Raising a lower bound with dressed operators: 6 electrons in 6 orbitals of the molecule NC=C1N[SiH2]1 with its N1–C2 bond stretched to 1.65 Å

The molecule C₂H₆N₂Si (SMILES NC=C1N[SiH2]1, with its heavy atoms numbered from the left), with its N1–C2 bond stretched from 1.41 to 1.65 Å. Bond lengths in Å: C2–C3 1.32; N4–Si 1.74. We keep 6 electrons in 6 atom-centred combinations of RHF/6-31G orbitals, and freeze the other 40. They are 1 = sp(N4→Si), 2 = sp(Si→N4), 3 = sp(N1→C2), 4 = sp(C2→N1), 5 = p(C2), 6 = p(C3).

Let a_p and b_p remove an up and a down electron from orbital p, and E_pq = a_p†a_q + b_p†b_q. Then H = Σ h_pq E_pq + ½ Σ (pq|rs) (E_pq E_rs − δ_qr E_ps) is defined by these rounded integrals, with h_pq = h_qp and (pq|rs) = (qp|rs) = (rs|pq). Any others are set to zero. That can drop small repulsion integrals, apart from their mean field, which we add to h. With that and the rounding, this H is only a model of the active space. Energies are in millihartree.
h11 = −2002, h22 = −1311, h33 = −1860, h44 = −2081, h55 = −1913, h66 = −1790, h12 = −326, h13 = 11, h14 = −22, h15 = −12, h16 = 32, h23 = −2, h24 = −4, h25 = −11, h26 = 25, h34 = −331, h35 = 2, h36 = 4, h45 = −7, h46 = 8, h56 = −134
(11|11) = 830, (11|22) = 378, (11|33) = 137, (11|44) = 184, (11|55) = 205, (11|66) = 319, (22|22) = 431, (22|33) = 129, (22|44) = 156, (22|55) = 163, (22|66) = 252, (33|33) = 849, (33|44) = 454, (33|55) = 337, (33|66) = 220, (44|44) = 754, (44|55) = 579, (44|66) = 316, (55|55) = 594, (55|66) = 332, (66|66) = 615
(12|12) = 16, (15|15) = 2, (16|16) = 3, (34|34) = 12, (45|45) = 56, (46|46) = 2, (56|56) = 6
(11|12) = 16, (11|15) = 2, (11|24) = −2, (11|34) = −2, (11|45) = −2, (11|56) = −16, (22|12) = 26, (22|14) = 2, (22|15) = 2, (22|56) = −5, (33|14) = −3, (33|24) = 2, (33|34) = −6, (33|36) = −2, (33|56) = −7, (44|14) = −5, (44|15) = −3, (44|16) = 2, (44|24) = 4, (44|34) = 6, (44|45) = −2, (44|56) = −10, (55|14) = −3, (55|15) = −2, (55|16) = 2, (55|24) = 3, (55|34) = −6, (55|45) = −2, (55|56) = −5, (66|12) = 4, (66|13) = 2, (66|14) = 3, (66|16) = 2, (66|34) = −4, (66|56) = −8
(15|16) = −2, (15|45) = 2, (36|45) = 2, (45|46) = −4

E₀ is the lowest energy of this finite-basis H for 6 electrons with total spin 0. ⟨H⟩ is linear in the moments γ_pq = ⟨E_pq⟩ and Γ(pq|rs) = ⟨E_pq E_rs⟩ − δ_qr γ_ps, the spin-free one- and two-electron reduced density matrices (RDMs). As H is real, we can take the state to be real, with γ_pq = γ_qp and Γ(pq|rs) = Γ(rs|pq) = Γ(qp|sr). Minimizing ⟨H⟩ over all values of the moments that meet a chosen set of necessary conditions is a semidefinite program, and gives a lower bound (the variational 2-RDM method, or bootstrap).

Our operators are the excitations E_pq, the triplet excitations M_pq = √6 b_p†a_q, the singlet pairs S_pq = b_q a_p + b_p a_q, the triplet pairs T_pq = √6 a_q a_p, the hole pairs S† and T†, and c_p = √2 a_p and c†. The square roots only clear fractions. Averaging a state over all directions of its spin leaves γ and Γ unchanged, so we always do so, for trial states too. Then γ and Γ determine the averages of our operators' products. Normal ordering gives
⟨E_pq†E_rs⟩ = δ_pr γ_qs + Γ(qp|rs)
⟨M_pq†M_rs⟩ = 3δ_pr γ_qs − Γ(qp|rs) − 2Γ(qs|rp)
⟨S_pq†S_rs⟩ = Γ(pr|qs) + Γ(ps|qr)
⟨T_pq†T_rs⟩ = Γ(pr|qs) − Γ(ps|qr)
For holes, add 2δ_pq w_rs + 2δ_rs w_pq − δ_ps w_rq − δ_rq w_ps to each Γ(pq|rs), where w = δ − γ.

The N-representability conditions that we impose are:
- Sum rules, two for the number of electrons and one for the total spin: Σ γ_pp = 6, Σ_r Γ(pq|rr) = 5γ_pq and Σ_r Γ(pr|rq) = −γ_pq.
- Box bounds: 0 ≤ γ_pp ≤ 2, 0 ≤ Γ(pp|qq) ≤ 4, and any other γ is within ±1 and Γ within ±2.
- ⟨A†A⟩ ≥ 0 for each single operator A above.
- The square O†O has ⟨O†O⟩ ≥ 0 for every real combination O of the operators in a chosen basis, so that their moment matrix ⟨A†B⟩ is positive semidefinite. It has a block for each type of operator, and the constant 1 counts as type E. Complete blocks give the P (S, T), Q (S†, T†) and G (E, M) conditions.

This H is small enough to diagonalize, so we do that first. To make a trial state, we take the main kets of the exact lowest state, and optimize and round their amplitudes. This trial state, which we don't normalize, gives an upper bound. In its kets, pq creates the singlet pair a_p†b_q† + a_q†b_p†, and pp creates a_p†b_p†.
ψ = 50|11 34 56⟩ + 45|11 33 56⟩ + 36|12 34 56⟩ + 35|11 33 55⟩ + 35|11 34 55⟩ + 33|11 34 66⟩ + 32|11 44 56⟩ + 32|12 33 56⟩ + 28|11 33 66⟩ + 24|11 44 66⟩ + 24|12 33 55⟩ + 24|12 34 55⟩ + 24|12 34 66⟩ + 23|12 44 56⟩ + 21|11 44 55⟩ + 20|12 33 66⟩ + 17|12 44 66⟩ + 17|22 34 56⟩ + 15|12 44 55⟩ + 15|22 33 56⟩ + 12|22 34 55⟩ + 12|22 34 66⟩ + 11|22 33 55⟩ + 11|22 44 56⟩ + 9|22 33 66⟩ + 9|22 44 66⟩ + 7|22 44 55⟩ + 5|15 33 66⟩ + 5|15 34 66⟩ − 4|16 33 55⟩ − 4|16 34 55⟩ + 3|11 36 45⟩ + 3|15 44 66⟩ − 3|16 44 55⟩ + 3|25 34 66⟩ + 2|12 36 45⟩ − 2|13 44 56⟩ + 2|14 33 56⟩ + 2|25 33 66⟩ + 2|25 44 66⟩ − 2|26 33 55⟩ − 2|26 34 55⟩ − |23 44 56⟩ + |24 33 56⟩ − |26 44 55⟩
Its energy is U ≈ −8154.776, and its correlation energy, counted from the determinant of its most occupied natural orbitals, is 56. The orbitals hold 1.41, 0.58, 1.13, 0.88, 1.02 and 0.99 electrons, each rounded separately. By the gap we mean U minus the lower bound, and by a gain or loss a rise or fall of the lower bound. We also solve with complete blocks beforehand, and use that bound and E₀ to judge our progress and decide when to stop.

We start with the operators that act only within orbitals {1, 2}, {3, 4} or {5, 6}:
Complete blocks: c, c†
Block E: 1, E11, E12, E21, E22, E33, E34, E43, E44, E55, E56, E65, E66
Block M: M11, M12, M21, M22, M33, M34, M43, M44, M55, M56, M65, M66
Block S: S11, S12, S22, S33, S34, S44, S55, S56, S66
Block S†: S11†, S12†, S22†, S33†, S34†, S44†, S55†, S56†, S66†
Block T: T12, T34, T56
Block T†: T12†, T34†, T56†
The bound is then −8404.6.

The solver's cost grows with the size of the moment matrix, so here we add dressed operators: fixed combinations of up to 7 terms, each of which takes only one row. To find candidates, we take the matrix that each block would have if it were complete, as 1 − θ times its value at the minimizer plus θ times its value in ψ. We search it for small submatrices with a negative eigenvalue, and round the lowest eigenvectors of the most promising. There are three ways to use each: imposing only its own square, adding it to the basis as one operator, so that it can mix with the others in its block, and adding each of its terms separately. Each way includes the one before. At each step we try each candidate as one operator, and keep the one that gains most. Afterwards we compare the three ways for the winner and a random sample of the others. Choices are made before rounding, and ties or very near ties are broken arbitrarily. Gains, losses and computed bounds follow from the rounded gaps, so a very small gain or loss shows as zero. Moments, matrix entries, weights and other diagnostics are each rounded from unrounded values, so they can disagree in the last digits, or show as zero when small. Numbers are computed in floating point unless they are called proved. Proved bounds are rounded outwards, and the windows between them come from the printed numbers, as do percentages. By the minimizer we mean the optimal moments, taken near their analytic centre if they aren't unique.

Step 1. The gap is 249.8. We try 26 candidates, and show 6.
The minimizer has Γ(15|54) = −2 (−0.01 in ψ; coefficient 4 in ⟨H⟩, counting every term with this moment) and Γ(14|55) = 2 (0.02 in ψ; coefficient −6 in ⟨H⟩). For A = T15, B = T45 and C = T14,
⟨A†A⟩ = Γ(11|55) − Γ(15|51) = 2.15
⟨A†B⟩ = Γ(14|55) − Γ(15|54) = 4, ⟨B†B⟩ = Γ(44|55) − Γ(45|54) = 1.42
⟨A†C⟩ = Γ(11|45) − Γ(14|51) = 3.07, ⟨B†C⟩ = Γ(14|45) − Γ(15|44) = −2.06, ⟨C†C⟩ = Γ(11|44) − Γ(14|41) = 1.83
So O = A − B − 0.8C has ⟨O†O⟩ = −11, against 4.5 in ψ.
θ | O | ⟨O†O⟩ | in ψ | gain from its square | as one operator | as separate terms
0.7 | E15 + 0.9 E22 + 0.9 E45 + 0.9 E51 + 0.9 E54 − 0.7 E44 − 0.7 E55 | −44 | 2.6 | 41.3 | 48.6 | 79.1
0 | M44 + 0.9 M14 + 0.9 M54 | −24 | 3.4 | 15.6 | 21.4 | 43.1
0.7 | M11 + 0.9 M42 − 0.8 M14 + 0.8 M22 − 0.8 M44 − 0.7 M15 − 0.7 M41 | −66 | 2.2 | 15.4 | 19.4 | 91.6
0 | S24 + S44 | −7.2 | 0.82 | 14.3 | 14.7 | 14.7
0 | T15 − T45 − 0.8 T14 | −11 | 4.5 | 7.3 | 7.3 | 9.0
0.7 | T12† − 0.6 T14† − 0.6 T24† − 0.4 T25† | −8.0 | 0.31 | 0.0 | 2.5 | 3.3
We keep E15 + 0.9 E22 + 0.9 E45 + 0.9 E51 + 0.9 E54 − 0.7 E44 − 0.7 E55.

The dual solution is a certificate: it writes ⟨H⟩ as the bound plus nonnegative terms, such as weighted squares. A term's slack is its value in ψ, so the slacks add up to the gap and show where the bound, or ψ, falls short. In a tight certificate, an operator's square can therefore have a large weight only if the operator nearly annihilates ψ. A certificate's split into squares isn't unique, so squares that we quote in different places can come from different splits.

Step 2. The gap is 201.2. We try 27 candidates, and show 5.
Slack in each block or other part of the certificate, leaving out any that rounds to zero: box bounds 175, E 8, M 4, S 1, S† 1, c 2, c† 10.
Terms with most slack, taking at most one from each block: 10(2 − Γ(14|44)) has 20; 7.8(2 − Γ(11|45)) has 16; 7.6(2 + Γ(24|44)) has 15.
The off-diagonal moments that lower the minimizer's energy most, relative to ψ, are Γ(14|44) = 2 (0.01 in ψ; coefficient −10 in ⟨H⟩), Γ(24|44) = −2 (0.01 in ψ; coefficient 8 in ⟨H⟩) and Γ(14|66) = −2 (0.02 in ψ; coefficient 6 in ⟨H⟩).
The minimizer has Γ(14|44) = 2 (0.01 in ψ; coefficient −10 in ⟨H⟩) and Γ(44|45) = −1.71 (0.00 in ψ; coefficient −4 in ⟨H⟩). For A = S44†, B = S14† and C = S45†,
⟨A†A⟩ = 4 − 4γ44 + 2Γ(44|44) = 0.99
⟨A†B⟩ = −2γ14 + 2Γ(14|44) = 3.80, ⟨B†B⟩ = 2 − γ11 − γ44 + Γ(11|44) + Γ(14|41) = 0.34
⟨A†C⟩ = −2γ45 + 2Γ(44|45) = −3.94, ⟨B†C⟩ = −γ15 + Γ(14|45) + Γ(15|44) = 2.44, ⟨C†C⟩ = 2 − γ44 − γ55 + Γ(44|55) + Γ(45|54) = 0.41
So O = A − 0.9B + 0.9C has ⟨O†O⟩ = −16, against 1.8 in ψ.
θ | O | ⟨O†O⟩ | in ψ | gain from its square | as one operator | as separate terms
0.7 | E42 − 0.9 E41 − 0.8 E22 + 0.8 E33 + 0.8 E44 + 0.8 E45 − 0.7 E11 | −33 | 0.4 | 33.8 | 72.4 | 123.0
0 | S15† + S55† − 0.9 S16† + 0.7 S11† + 0.7 S56† − 0.6 S45† | −38 | 1.3 | 0.6 | 5.4 | 23.1
0 | S44† − 0.9 S14† + 0.9 S45† | −16 | 1.8 | 4.4 | 4.9 | 19.3
0 | T12 − T14 + 0.9 T15 − 0.9 T25 − 0.9 T45 + 0.6 T46 | −23 | 2.1 | 0.0 | 0.0 | 0.0
0.7 | T12† − 0.9 T14† − 0.6 T24† + 0.3 T15† + 0.3 T46† + 0.2 T36† | −8.3 | 0.14 | 0.0 | 0.0 | 1.1
We keep E42 − 0.9 E41 − 0.8 E22 + 0.8 E33 + 0.8 E44 + 0.8 E45 − 0.7 E11. The operator E41 − 1.6 E42 takes an electron from the antibonding combination of sp(N4→Si) and sp(Si→N4), φ1 − 1.6φ2 (where φ_p is orbital p), which holds only 0.012 electrons. So its square averages to only 0.025 in ψ, against 0.79 for E41 alone.

Step 3. The gap is 128.8. We try 28 candidates, and show 6.
Terms with most slack: 7.7(2 + Γ(14|66)) has 16; 5.7(2 + Γ(14|22)) has 12; the square of c1† + 0.64 c2† + 0.21 c4† − 0.18 c6† + … with weight 184 has 9.
Off the diagonal, the energy is lowered most by Γ(14|44) = 2 (0.01 in ψ; coefficient −10 in ⟨H⟩), Γ(14|66) = −2 (0.02 in ψ; coefficient 6 in ⟨H⟩) and Γ(24|55) = −2 (0.01 in ψ; coefficient 6 in ⟨H⟩).
The minimizer has Γ(14|45) = −2 (−0.03 in ψ; coefficient 0 in ⟨H⟩) and Γ(14|66) = −2 (0.02 in ψ; coefficient 6 in ⟨H⟩). For A = E14, B = E54, C = E66 and D = E11,
⟨A†A⟩ = γ44 + Γ(14|41) = 0.28
⟨A†B⟩ = Γ(14|45) = −2, ⟨B†B⟩ = γ44 + Γ(45|54) = 0.34
⟨A†C⟩ = Γ(14|66) = −2, ⟨B†C⟩ = Γ(45|66) = −1.69, ⟨C†C⟩ = γ66 + Γ(66|66) = 1.26
⟨A†D⟩ = γ14 + Γ(11|14) = 2.13, ⟨B†D⟩ = Γ(11|45) = 2, ⟨C†D⟩ = Γ(11|66) = 1.34, ⟨D†D⟩ = γ11 + Γ(11|11) = 2.25
So O = A + 0.9B + 0.8C − 0.7D has ⟨O†O⟩ = −14, against 1.0 in ψ.
θ | O | ⟨O†O⟩ | in ψ | gain from its square | as one operator | as separate terms
0 | E14 + 0.9 E54 + 0.8 E66 − 0.7 E11 | −14 | 1.0 | 13.2 | 30.6 | 46.2
0 | E14 + 0.9 E22 | −2.8 | 0.83 | 9.1 | 31.2 | 31.2
0.7 | S45 + 0.9 S14 − 0.8 S44 − 0.5 S24 − 0.5 S55 − 0.4 S11 | −31 | 1.4 | 3.0 | 4.2 | 19.8
0 | S14† + S45† − 0.9 S44† | −19 | 1.6 | 3.8 | 4.7 | 13.2
0 | T34† + 0.7 T13† + 0.7 T23† | −3.7 | 0.14 | 0.0 | 0.0 | 0.1
0.7 | T34† + 0.7 T13† + 0.6 T23† | −3.4 | 0.06 | 0.0 | 0.0 | 0.1
We keep E14 + 0.9 E22.

Step 4. The gap is 97.6. We try 27 candidates, and show 6.
The minimizer has Γ(16|66) = −2 (−0.05 in ψ; coefficient 4 in ⟨H⟩) and Γ(15|56) = −2 (0.12 in ψ; coefficient 0 in ⟨H⟩). For A = M16, B = M55, C = M66 and D = M61,
⟨A†A⟩ = 3γ66 − 2Γ(11|66) − Γ(16|61) = 0.91
⟨A†B⟩ = −2Γ(15|56) − Γ(16|55) = 6, ⟨B†B⟩ = 3γ55 − 3Γ(55|55) = 2.02
⟨A†C⟩ = −3Γ(16|66) = 6, ⟨B†C⟩ = −Γ(55|66) − 2Γ(56|65) = −2.02, ⟨C†C⟩ = 3γ66 − 3Γ(66|66) = 2.02
⟨A†D⟩ = −3Γ(16|16) = 0.02, ⟨B†D⟩ = −2Γ(15|56) − Γ(16|55) = 6, ⟨C†D⟩ = 3γ16 − 3Γ(16|66) = 5.81, ⟨D†D⟩ = 3γ11 − 2Γ(11|66) − Γ(16|61) = 2.18
So O = A − B − C + 0.9D has ⟨O†O⟩ = −43, against 3.0 in ψ.
θ | O | ⟨O†O⟩ | in ψ | gain from its square | as one operator | as separate terms
0 | E42 − E45 + 0.8 E44 − 0.7 E66 | −15 | 1.2 | 6.4 | 18.7 | 25.5
0 | M16 − M55 − M66 + 0.9 M61 | −43 | 3.0 | 4.7 | 7.2 | 19.4
0.7 | M15 + M56 + 0.7 M66 | −18 | 0.9 | 0.2 | 10.2 | 10.2
0 | M33 + M36 | −10 | 3.2 | 6.8 | 6.8 | 6.8
0.7 | T14† − 0.9 T45† − 0.9 T46† − 0.7 T15† + 0.6 T24† − 0.6 T25† | −11 | 0.3 | 0.0 | 0.0 | 1.9
0.7 | T14† − 0.8 T45† − 0.8 T46† + 0.6 T24† | −5.3 | 0.21 | 0.0 | 0.0 | 1.9
We keep E42 − E45 + 0.8 E44 − 0.7 E66.

Step 5. The gap is 78.9. We try 27 candidates, and show 6.
Slack by part: box bounds 41, single operators 1, E 16, M 3, S 1, S† 1, c 5, c† 11.
Terms with most slack: the square of c1† + 0.66 c2† + 0.2 c4† − 0.18 c6† + … with weight 175 has 9; 4.0(2 − Γ(33|36)) has 8; 4.0(2 + Γ(13|66)) has 8.
Off the diagonal, the energy is lowered most by γ26 = −0.26 (−0.05 in ψ; coefficient 50 in ⟨H⟩), Γ(33|36) = 2 (0.00 in ψ; coefficient −4 in ⟨H⟩), Γ(13|66) = −2 (−0.02 in ψ; coefficient 4 in ⟨H⟩) and Γ(16|66) = −2 (−0.05 in ψ; coefficient 4 in ⟨H⟩).
The minimizer has Γ(33|36) = 2 (0.00 in ψ; coefficient −4 in ⟨H⟩), γ33 = 1.11, γ36 = −0.27, γ66 = 0.97, Γ(33|33) = 0.49, Γ(33|66) = 1.04 and Γ(36|63) = −0.63. For O = S33† − S36†,
⟨O†O⟩ = [4 − 4γ33 + 2Γ(33|33)] + [2 − γ33 − γ66 + Γ(33|66) + Γ(36|63)] − 2[2Γ(33|36) − 2γ36] = 0.54 + 0.33 − 9.08 = −8.21, against 0.93 in ψ.
θ | O | ⟨O†O⟩ | in ψ | gain from its square | as one operator | as separate terms
0 | E16 + 0.9 E61 − 0.7 E11 − 0.7 E22 + 0.6 E44 + 0.6 E55 + 0.6 E66 | −23 | 0.9 | 17.8 | 22.8 | 25.2
0.7 | E16 + 0.9 E61 + 0.8 E55 + 0.8 E66 − 0.7 E11 − 0.7 E22 | −21 | 0.7 | 14.7 | 22.8 | 25.2
0.7 | M16 − 0.9 M66 − 0.8 M55 | −19 | 0.9 | 5.5 | 6.9 | 6.9
0 | S33† − S36† | −8.2 | 0.93 | 8.2 | 8.3 | 8.3
0 | T13† + T14† + 0.7 T45† − 0.6 T35† + 0.2 T25† | −7.5 | 2.6 | 0.0 | 0.0 | 1.6
0.7 | T14† − 0.9 T36† − 0.8 T16† + 0.6 T24† + 0.6 T25† + 0.5 T45† − 0.5 T46† | −10 | 0.4 | 0.0 | 0.0 | 2.3
We keep E16 + 0.9 E61 − 0.7 E11 − 0.7 E22 + 0.6 E44 + 0.6 E55 + 0.6 E66. The sum E55 + E66 counts the electrons in p(C2) and p(C3) together, and that number fluctuates much less than its parts: its variance is 0.0072 in ψ, against 0.33 for E66 alone.

Step 6. The gap is 56.1. We try 25 candidates, and show 5.
Off the diagonal, the energy is lowered most by Γ(33|36) = 2 (0.00 in ψ; coefficient −4 in ⟨H⟩), Γ(13|66) = −2 (−0.02 in ψ; coefficient 4 in ⟨H⟩), γ16 = −0.17 (−0.07 in ψ; coefficient 64 in ⟨H⟩) and Γ(11|45) = 1.24 (0.00 in ψ; coefficient −4 in ⟨H⟩).
The minimizer has Γ(33|36) = 2 (0.00 in ψ; coefficient −4 in ⟨H⟩), γ33 = 1.11, γ36 = −0.26, γ66 = 0.97, Γ(33|33) = 0.49, Γ(33|66) = 1.04 and Γ(36|63) = −0.63. For O = S33† − S36†,
⟨O†O⟩ = [4 − 4γ33 + 2Γ(33|33)] + [2 − γ33 − γ66 + Γ(33|66) + Γ(36|63)] − 2[2Γ(33|36) − 2γ36] = 0.54 + 0.33 − 9.04 = −8.17, against 0.93 in ψ.
θ | O | ⟨O†O⟩ | in ψ | gain from its square | as one operator | as separate terms
0 | E16 − 0.9 E61 − 0.7 E45 + 0.7 E54 − 0.6 E56 + 0.6 E65 | −18 | 2.4 | 0.0 | 3.0 | 17.4
0 | E45 − 0.9 E16 + 0.9 E61 − 0.8 E65 | −11 | 2.5 | 0.0 | 2.0 | 9.0
0.7 | S36 − 0.6 S14 + 0.6 S16 − 0.6 S33 | −10 | 1.4 | 0.0 | 0.0 | 7.2
0 | S33† − S36† | −8.2 | 0.93 | 8.2 | 8.2 | 8.2
0.7 | S16† + 0.8 S36† − 0.7 S55† − 0.6 S14† − 0.5 S33† − 0.5 S56† | −18 | 0.8 | 0.0 | 0.0 | 9.4
We keep S33† − S36†.

If a square averages to −v at the minimizer, forcing it up to zero should raise the bound by about kv²/2, where k is its stiffness. A new operator often gains more than that, since it allows other squares too. One extra solve gives the stiffness of every square: 1/k = gᵀ(∇²Φ)⁻¹g, where g is the gradient of that average with respect to the independent moments, and Φ = −μ Σ log det is the interior-point solver's barrier, summed over the blocks and scalar inequalities, at the central path's point with μ = gap/200. These estimates can be a poor guide, so we leave them out at steps where box bounds account for much of the gap.

Step 7. The gap is 47.9. We try 26 candidates, and show 6.
Terms with most slack: the square of c1† + 0.65 c2† − 0.18 c6† + 0.17 c4† + … with weight 193 has 9; 4.0(2 + Γ(13|66)) has 8.
The minimizer has Γ(16|56) = −2 (−0.03 in ψ; coefficient 0 in ⟨H⟩), Γ(11|55) = 1.44, Γ(15|51) = −0.71 and Γ(66|66) = 0.29. For O = S15 + S66,
⟨O†O⟩ = [Γ(11|55) + Γ(15|51)] + 2Γ(66|66) + 4Γ(16|56) = 0.73 + 0.58 − 8.00 = −6.69, against 1.2 in ψ.
θ | O | ⟨O†O⟩ | in ψ | k | kv²/2 | gain from its square | as one operator | as separate terms
0.7 | E16 − 0.7 E15 − 0.7 E61 − 0.6 E14 − 0.6 E34 + 0.6 E41 + 0.6 E43 | −18 | 1.7 | 0.0079 | 1.3 | 0.0 | 7.8 | 18.3
0.7 | M15 + 0.9 M56 + 0.5 M41 + 0.5 M66 − 0.4 M64 + 0.3 M25 | −25 | 1.1 | 0.0038 | 1.2 | 0.0 | 0.0 | 4.5
0 | S15 + S66 | −6.7 | 1.2 | 0.026 | 0.6 | 0.0 | 0.7 | 0.7
0 | S11† + S15† | −2.9 | 0.45 | 1.0 | 4.2 | 1.9 | 2.5 | 2.5
0 | S11† + 0.9 S46† | −6.5 | 0.73 | 0.020 | 0.4 | 0.0 | 0.1 | 0.1
0.7 | T56 − 0.7 T25 + 0.6 T15 − 0.4 T14 | −5.0 | 0.45 | 0.026 | 0.3 | 0.0 | 0.0 | 0.4
We keep E16 − 0.7 E15 − 0.7 E61 − 0.6 E14 − 0.6 E34 + 0.6 E41 + 0.6 E43. The operator E15 − E16 takes an electron from the antibonding combination of p(C2) and p(C3), φ5 − φ6, which holds only 0.07 electrons. So its square averages to only 0.066 in ψ, against 0.31 for E15 alone.

Step 8. The gap is 40.1. We try 27 candidates, and show 5.
Off the diagonal, the energy is lowered most by γ26 = −0.24 (−0.05 in ψ; coefficient 50 in ⟨H⟩), Γ(15|54) = −2 (−0.01 in ψ; coefficient 4 in ⟨H⟩) and Γ(13|66) = −2 (−0.02 in ψ; coefficient 4 in ⟨H⟩).
The minimizer has Γ(13|66) = −2 (−0.02 in ψ; coefficient 4 in ⟨H⟩), γ11 = 1.39, γ33 = 1.11, γ66 = 0.97, Γ(13|13) = 0.00, Γ(13|31) = −0.79 and Γ(66|66) = 0.30. For O = E66 + 0.9 E13 + 0.8 E31,
⟨O†O⟩ = [γ66 + Γ(66|66)] + 0.81[γ33 + Γ(13|31)] + 0.64[γ11 + Γ(13|31)] + 3.4Γ(13|66) + 1.44Γ(13|13) = 1.27 + 0.26 + 0.38 − 6.80 + 0.00 = −4.89, against 1.9 in ψ.
θ | O | ⟨O†O⟩ | in ψ | k | kv²/2 | gain from its square | as one operator | as separate terms
0 | E66 + 0.9 E13 + 0.8 E31 | −4.9 | 1.9 | 6.5 | 78 | 5.7 | 7.1 | 11.9
0 | M15 − M51 + 0.8 M14 − 0.8 M41 + 0.7 M56 − 0.7 M65 | −48 | 6.8 | 0.00090 | 1.0 | 0.2 | 1.1 | 8.6
0.7 | M15 + 0.8 M56 − 0.6 M41 | −16 | 2.2 | 0.0089 | 1.1 | 0.3 | 1.0 | 2.4
0 | S16 − S55 | −6.6 | 1.3 | 0.022 | 0.5 | 0.2 | 0.3 | 0.3
0.7 | S55 − 0.9 S16 − 0.8 S14 + 0.6 S15 − 0.4 S36 | −15 | 1.3 | 0.011 | 1.2 | 0.3 | 0.5 | 6.1
We keep E66 + 0.9 E13 + 0.8 E31.

Step 9. The gap is 33.0. We try 27 candidates, and show 6.
Terms with most slack: the square of c1† + 0.67 c2† + 0.21 c4† − 0.19 c6† + … with weight 144 has 7; the square of E11 − 0.39 E14 − 0.34 E12 − 1.15 + … with weight 41 has 4.3.
The minimizer has Γ(15|54) = −2 (−0.01 in ψ; coefficient 4 in ⟨H⟩), Γ(14|51) = 1.74 (0.00 in ψ; coefficient 0 in ⟨H⟩), γ44 = 0.89, γ45 = 0.28, γ55 = 1.03, Γ(14|41) = −0.60, Γ(14|54) = 0.47, Γ(15|51) = −0.71 and Γ(45|54) = −0.55. For O = E15 − 0.8 E14 + 0.7 E45,
⟨O†O⟩ = [γ55 + Γ(15|51)] + 0.64[γ44 + Γ(14|41)] + 0.49[γ55 + Γ(45|54)] − 1.6[γ45 + Γ(14|51)] + 1.4Γ(15|54) − 1.12Γ(14|54) = 0.32 + 0.19 + 0.24 − 3.23 − 2.80 − 0.53 = −5.81, against 0.73 in ψ.
θ | O | ⟨O†O⟩ | in ψ | k | kv²/2 | gain from its square | as one operator | as separate terms
0.7 | E14 − 0.9 E15 + 0.9 E54 + 0.7 E51 | −12 | 1.1 | 0.015 | 1.1 | 0.3 | 4.9 | 13.6
0 | E15 − 0.8 E14 + 0.7 E45 | −5.8 | 0.73 | 0.063 | 1.1 | 0.3 | 5.0 | 11.1
0 | S11 + 0.7 S45 − 0.6 S23 + 0.5 S25 + 0.3 S26 | −12 | 2.4 | 0.0092 | 0.7 | 0.1 | 0.1 | 0.7
0.7 | T12 − 0.8 T26 + 0.8 T56 + 0.7 T15 + 0.5 T14 − 0.4 T13 | −8.6 | 0.31 | 0.0069 | 0.3 | 0.0 | 0.0 | 0.5
0 | T15† + T56† + 0.7 T14† | −5.9 | 1.4 | 0.022 | 0.4 | 0.2 | 0.2 | 0.9
0.7 | T15† + 0.8 T56† + 0.6 T12† + 0.6 T16† + 0.5 T36† − 0.5 T45† | −10 | 0.3 | 0.011 | 0.6 | 0.0 | 0.0 | 0.7
We keep E15 − 0.8 E14 + 0.7 E45.

Step 10. The gap is 27.95. We try 26 candidates, and show 6.
Off the diagonal, the energy is lowered most by Γ(45|54) = −0.55 (−0.47 in ψ; coefficient 56 in ⟨H⟩), γ16 = −0.14 (−0.07 in ψ; coefficient 64 in ⟨H⟩), γ26 = −0.11 (−0.05 in ψ; coefficient 50 in ⟨H⟩) and γ13 = −0.15 (−0.02 in ψ; coefficient 22 in ⟨H⟩).
The minimizer has Γ(12|31) = −2 (−0.01 in ψ; coefficient 0 in ⟨H⟩) and Γ(13|65) = 1.93 (−0.01 in ψ; coefficient 0 in ⟨H⟩). For A = E13, B = E12 and C = E56,
⟨A†A⟩ = γ33 + Γ(13|31) = 0.33
⟨A†B⟩ = γ23 + Γ(12|31) = −1.97, ⟨B†B⟩ = γ22 + Γ(12|21) = 1.13
⟨A†C⟩ = Γ(13|65) = 1.93, ⟨B†C⟩ = Γ(12|65) = 0.89, ⟨C†C⟩ = γ66 + Γ(56|65) = 1.64
So O = A + 0.7B − 0.6C has ⟨O†O⟩ = −4.3, against 0.74 in ψ.
θ | O | ⟨O†O⟩ | in ψ | k | kv²/2 | gain from its square | as one operator | as separate terms
0 | E13 − E31 + 0.7 E12 − 0.6 E21 − 0.6 E56 + 0.6 E65 | −17 | 2.8 | 0.0051 | 0.74 | 0.09 | 5.33 | 5.33
0 | E13 + 0.7 E12 − 0.6 E56 | −4.3 | 0.74 | 0.075 | 0.69 | 0.09 | 5.33 | 5.33
0 | M12 − M13 + M31 − 0.7 M21 − 0.6 M15 + 0.6 M34 | −33 | 6.5 | 0.00049 | 0.27 | 0.00 | 0.06 | 2.84
0.7 | M12 + 0.9 M31 + 0.5 M41 | −10 | 0.6 | 0.0063 | 0.32 | 0.05 | 0.09 | 1.94
0.7 | S23 − 0.8 S11 + 0.7 S12 | −5.6 | 0.50 | 0.014 | 0.22 | 0.02 | 0.04 | 0.04
0 | T13† − 0.9 T34† + 0.8 T15† − 0.7 T12† + 0.5 T36† − 0.4 T24† | −7.8 | 1.0 | 0.0047 | 0.14 | 0.00 | 0.00 | 0.41
We keep E13 − E31 + 0.7 E12 − 0.6 E21 − 0.6 E56 + 0.6 E65. To see why E12 and E56 go together, note that E12|12 34 55⟩ = E56|11 34 56⟩. These kets have amplitudes 24 and 50 in ψ, so they cancel in E12 − 0.48 E56. Its square averages to 0.64 in ψ, against 1.1 for E12 alone.

Step 11. The gap is 22.62. We try 27 candidates, and show 5.
Slack by part: E 10.6, M 3.5, S 0.6, S† 1.6, c 2.1, c† 4.2.
The minimizer has Γ(13|54) = 0.44 (0.00 in ψ; coefficient 0 in ⟨H⟩) and Γ(14|54) = 0.41 (0.00 in ψ; coefficient 0 in ⟨H⟩). For A = E31, B = E54, C = E41 and D = E51,
⟨A†A⟩ = γ11 + Γ(13|31) = 0.61
⟨A†B⟩ = Γ(13|54) = 0.44, ⟨B†B⟩ = γ44 + Γ(45|54) = 0.34
⟨A†C⟩ = Γ(13|41) = −0.68, ⟨B†C⟩ = Γ(14|54) = 0.41, ⟨C†C⟩ = γ11 + Γ(14|41) = 0.79
⟨A†D⟩ = Γ(13|51) = −0.27, ⟨B†D⟩ = γ14 + Γ(15|54) = 0.18, ⟨C†D⟩ = Γ(14|51) = −0.25, ⟨D†D⟩ = γ11 + Γ(15|51) = 0.69
So O = A − B + 0.9C + 0.5D has ⟨O†O⟩ = −1.8, against 0.61 in ψ.
θ | O | ⟨O†O⟩ | in ψ | k | kv²/2 | gain from its square | as one operator | as separate terms
0 | E31 − E54 + 0.9 E41 + 0.5 E51 | −1.8 | 0.61 | 0.48 | 0.78 | 0.36 | 2.53 | 6.33
0.7 | M15 − 0.9 M54 − 0.8 M64 − 0.7 M56 − 0.7 M65 + 0.5 M25 | −5.7 | 0.23 | 0.0015 | 0.02 | 0.00 | 0.00 | 1.27
0 | M54 − 0.8 M15 + 0.7 M56 + 0.7 M65 + 0.6 M64 | −4.4 | 0.92 | 0.0038 | 0.04 | 0.00 | 0.00 | 1.16
0 | S15† − 0.9 S44† − 0.6 S34† + 0.4 S11† + 0.4 S35† + 0.3 S66† | −2.6 | 0.48 | 0.024 | 0.08 | 0.00 | 0.00 | 1.16
0 | S15† − 0.9 S44† − 0.7 S34† | −1.7 | 0.32 | 0.027 | 0.04 | 0.00 | 0.71 | 0.71
We keep E31 − E54 + 0.9 E41 + 0.5 E51. The operator E41 + 1.1 E31 puts an electron into the bonding combination of sp(C2→N1) and sp(N1→C2), φ4 + 1.1φ3, which already holds 1.97 electrons. So its square averages to only 0.048 in ψ, against 0.79 for E41 alone.

Step 12. The gap is 20.09. We try 27 candidates, and show 5.
Off the diagonal, the energy is lowered most by γ16 = −0.16 (−0.07 in ψ; coefficient 64 in ⟨H⟩), Γ(45|54) = −0.55 (−0.47 in ψ; coefficient 56 in ⟨H⟩), γ46 = −0.16 (0.00 in ψ; coefficient 16 in ⟨H⟩) and Γ(45|45) = −0.04 (0.00 in ψ; coefficient 56 in ⟨H⟩).
The minimizer has Γ(33|46) = −0.48 (0.00 in ψ; coefficient 0 in ⟨H⟩) and Γ(34|64) = 0.29 (0.00 in ψ; coefficient 0 in ⟨H⟩). For A = E33, B = E34 and C = E46,
⟨A†A⟩ = γ33 + Γ(33|33) = 1.62
⟨A†B⟩ = γ34 + Γ(33|34) = 1.51, ⟨B†B⟩ = γ44 + Γ(34|43) = 1.50
⟨A†C⟩ = Γ(33|46) = −0.48, ⟨B†C⟩ = Γ(34|64) = 0.29, ⟨C†C⟩ = γ66 + Γ(46|64) = 0.63
So O = A − B + 0.8C has ⟨O†O⟩ = −0.73, against 0.45 in ψ.
θ | O | ⟨O†O⟩ | in ψ | k | kv²/2 | gain from its square | as one operator | as separate terms
0 | E33 − E34 + 0.8 E46 | −0.73 | 0.45 | 0.064 | 0.02 | 0.00 | 0.07 | 0.07
0.7 | S44 − 0.9 S36 − 0.7 S34 + 0.7 S45 | −2.1 | 0.10 | 0.064 | 0.14 | 0.00 | 0.57 | 1.19
0 | S36† − 0.6 S44† + 0.6 S46† | −0.53 | 0.41 | 0.037 | 0.01 | 0.00 | 0.13 | 0.13
0.7 | S55† − 0.8 S45† − 0.7 S46† + 0.7 S56† | −0.92 | 0.044 | 0.030 | 0.01 | 0.00 | 0.05 | 1.02
0 | T56 − 0.2 T16 | −0.071 | 0.027 | 330 | 0.83 | 0.57 | 1.22 | 1.22
We keep T56 − 0.2 T16. Note that T56|16 34 55⟩ = −T16|11 34 56⟩. These kets have amplitudes −4 and 50 in ψ, so they cancel in T56 − 0.08 T16. Its square averages to 0.0052 in ψ, against 0.024 for T56 alone.

With 12 dressed operators, the bound is −8173.65 and the gap is 18.87. We stop here to keep the program small. The operators' squares alone would leave a gap of 123.8, and their separate terms (13 new operators) would leave 15.74.
For comparison, a greedy search with up to 12 plain operators picks these, with the gap after each: E14 → 191.0; E42 → 149.3; E51 → 115.9; E54 → 88.2; E16 → 66.3; E45 → 53.9; E36 → 45.6; E13 → 38.9; E41 → 31.4; E61 → 24.35; E15 → 18.70; E31 → 15.63.

Completing every block, which gives all of P, Q and G, would leave a gap of 3.62. Adding the T1 and T2 conditions as well, ⟨O†O + OO†⟩ ≥ 0 for every cubic O, would leave 1.567.

The sum-of-squares certificate for the conditions that we chose, rounded to rational numbers and verified in exact arithmetic, proves E₀ ≥ −8173.65. These are some of its main squares:
weight | operator | slack
529 | E11 + 0.64 E22 + 0.35 E66 − 2.18 + … | 1.2
313 | E33 + 0.51 E44 + 0.2 E43 − 1.87 + … | 0.9
203 | E22 + 0.66 E12 − 0.25 E21 − 1.13 + … | 0.5
109 | M44 + 0.45 M34 − 0.38 M43 − 0.37 M12 + … | 0.7
45 | M12 − 0.82 M11 − 0.63 M55 − 0.52 M66 + … | 0.5
29 | M43 + 0.9 M33 + 0.56 M66 + 0.56 M55 + … | 0.5
The sum E11 + E22 counts the electrons in sp(N4→Si) and sp(Si→N4) together, and that number fluctuates much less than its parts: its variance is 0.0079 in ψ, against 0.36 for E11 alone.

With the trial state, we have proved −8173.65 ≤ E₀ ≤ −8154.77, a window of 18.88, or 34% of ψ's correlation energy. Our earlier diagonalization gave E₀ ≈ −8156.32, so the lower bound is off by 17.33 and the upper by 1.55.